Free energy of the four-level solid-on-solid model on the king's-move lattice

The infinite king's-move lattice has a site at each integer (x,y). Bonds join sites that differ by (1,0), (0,1), (1,−1) or (1,1). Each site has a height h = 0 to 3, with steps gᵢⱼ = |hᵢ − hⱼ|, and eᵢ is 1 at either wall (h = 0 or 3) and 0 between them. The Boltzmann weight has a factor (3/4)^gᵢⱼ for each bond and (3/4)^eᵢ for each site. Z sums these weights on a box of N sites with free boundaries. Bound p = lim (ln Z)/N, which is −βf per site.

Bounds are rounded outwards (lower ones down, upper ones up), and the gaps between them come from the printed numbers.

Give the states 0, 1, 2, 3 independent probabilities (3/37, 27/37, 13/74, 1/74) on every site. By Gibbs–Bogoliubov, p is at least any state's entropy plus its mean log weight, here 0.79731 + 1.92988 ln(3/4) + (7/74) ln(3/4), so p ≥ 0.2149.

Order the sites by y, then x, and write the weight as a product of one factor W per site, which depends on that site and on a few earlier ones, its shield. Summing over the last site turns its W into a number R(shield), and so on backwards, so each site multiplies Z by between min R and max R. Moving a positive factor from some sites in one W to their translates in another leaves p unchanged, and can make R more even. Site 0 is the origin, and its shield is the first k of 1, 2, … = (−1,0), (1,−1), (0,−1), (−1,−1), (2,−1), (−2,0), (3,−1). Shield states are listed up to reflecting the heights.

With nothing moved, only the sites that interact with site 0 matter.
W = (3/4)^(e₀ + g₀₁ + g₀₂ + g₀₃ + g₀₄). The 128 sums run from R(0033) = 2×0.13348 + 2×0.17798 ≈ 0.6229 to R(1111) = 0.2373 + 1 + 0.3164 + 0.0751 ≈ 1.629.
Hence, rounding outwards, 0.6229 ≤ e^p ≤ 1.629, and −0.474 ≤ p ≤ 0.488.

At k = 4, move factors from 1 to 0; 2 to 0; 3 to 0 and 4 to 0.
W = (3/4)^(e₀ + g₀₁ + g₀₂ + g₀₃ + g₀₄) · (4/5)^(4e₀ − e₁ − e₂ − e₃ − e₄). The 128 sums run from R(0033) = 2×0.133 + 2×0.435 = 1.136 to R(0000) = 0.7500 + 0.7725 + 0.2444 + 0.0238 ≈ 1.791.
Hence, rounding outwards, 1.136 ≤ e^p ≤ 1.791, and 0.127 ≤ p ≤ 0.583.

Next, arbitrary moved factors are optimized for each side separately, the lower one by a local search, which tries breaking the symmetry only up to k = 6. The upper bound is then the Markov entropy decomposition, which replaces the entropy per site by that of a site given its shield. Gaps are relative to Δ = p + 0.1960, the gain over uniformly random states, which is 0.453 at the midpoint of the best bounds.
k | shield states | p ≥ | p ≤ | gap/Δ | time
4 | 128 | 0.236 | 0.310 | 16% | 0.4 s
5 | 512 | 0.238 | 0.301 | 14% | 1 s
6 | 2,048 | 0.238 | 0.282 | 9.7% | 7 s
7 | 8,192 | 0.238 | 0.276 | 8.4% | 17 s

The Bethe approximation, 0.2431, is not excluded by the bounds. At k = 5, the upper bound is 0.488 with nothing moved, 0.404 with one-site factors, 0.302 with pairs and 0.301 with triples, as with all factors.

The local distribution that attains the k = 7 upper bound has, uncertified, ⟨gᵢⱼ⟩ = 0.508 and ⟨eᵢ⟩ = 0.109, against 0.482 and 0.095 in the product state.